Ground state of 7 logarithmic charges on the interval (0, 1) beside 2 fixed charges

7 classical unit charges move on the interval (0, 1), with the pair energy −ln|x − x′|. Each also has the energy U(x) = −(3/2) ln|x| − 2 ln|x − 1|, from a charge 3/2 fixed at 0 and a charge 2 fixed at 1. Find the lowest energy E₀, and how close small clusters come to it from below.

Bounds are rounded outwards (lower ones down, upper ones up). Gaps come from the printed bounds.

With the order fixed, every term is convex, so the energy lies above its tangent plane and a stationary point is that sector's minimum. Following Stieltjes, let y = Π(x − x_i). The force on x_i from the other mobile charges is y″/(2y′), and must equal U′ = −(3/2)/x − 2/(x − 1). So (x² − x)y″ + (7x − 3)y′ vanishes at all 7 zeros of y, and is a multiple of y. The leading power fixes the factor as 91.

The operator acts as x ↦ 7x − 3, x² ↦ 16x² − 8x, x³ ↦ 27x³ − 15x², x⁴ ↦ 40x⁴ − 24x³, x⁵ ↦ 55x⁵ − 35x⁴, x⁶ ↦ 72x⁶ − 48x⁵, x⁷ ↦ 91x⁷ − 63x⁶. Matching powers from the top, each coefficient is the one before times −63/19, −4/3, −35/51, −3/8, −1/5, −2/21, −3/91, so y is proportional to the shifted Jacobi polynomial 8398x⁷ − 27846x⁶ + 37128x⁵ − 25480x⁴ + 9555x³ − 1911x² + 182x − 6, with zeros at 0.066, 0.171, 0.309, 0.466, 0.627, 0.776, 0.9.

The energy needs only symmetric functions. The discriminant Π(x_i − x_j)² is 2²·3⁶·5⁶·7⁷·13⁻⁶·17⁻¹⁰·19⁻¹², while |y(0)| = 3·13⁻¹·17⁻¹·19⁻¹ and |y(1)| = 2·5·13⁻¹·17⁻¹·19⁻¹. So
E₀ = −3 ln 2 − 4.5 ln 3 − 5 ln 5 − 3.5 ln 7 + 6.5 ln 13 + 8.5 ln 17 + 9.5 ln 19,
which lies between 46.845582 and 46.845583.

Cluster bounds, for comparison. Averaging over all subsets of m charges, E is 42/(m(m − 1)) times the mean energy of a subset in the weaker field tU, with t = (m − 1)/6. The same equation gives a subset's minimum. The last column is the gap per pair, relative to the unit coupling.
m | t | polynomial | best positions | minimum | factor | lower bound | gap
2 | 1/6 | 247x² − 234x + 27 | 0.134, 0.813 | 1.54821 | 21 | 32.512 | 68%
3 | 1/3 | 1976x³ − 2808x² + 1053x − 81 | 0.103, 0.466, 0.852 | 5.61706 | 7 | 39.319 | 36%
4 | 1/2 | 4199x⁴ − 7956x³ + 4914x² − 1092x + 63 | 0.087, 0.319, 0.615, 0.872 | 12.15129 | 7/2 | 42.529 | 21%
5 | 2/3 | 401128x⁵ − 950040x⁴ + 814320x³ − 305370x² + 47385x − 2187 | 0.078, 0.245, 0.466, 0.695, 0.885 | 21.18648 | 21/10 | 44.491 | 11%
6 | 5/6 | … | 0.071, 0.2, 0.372, 0.562, 0.744, 0.894 | 32.74594 | 7/5 | 45.844 | 4.8%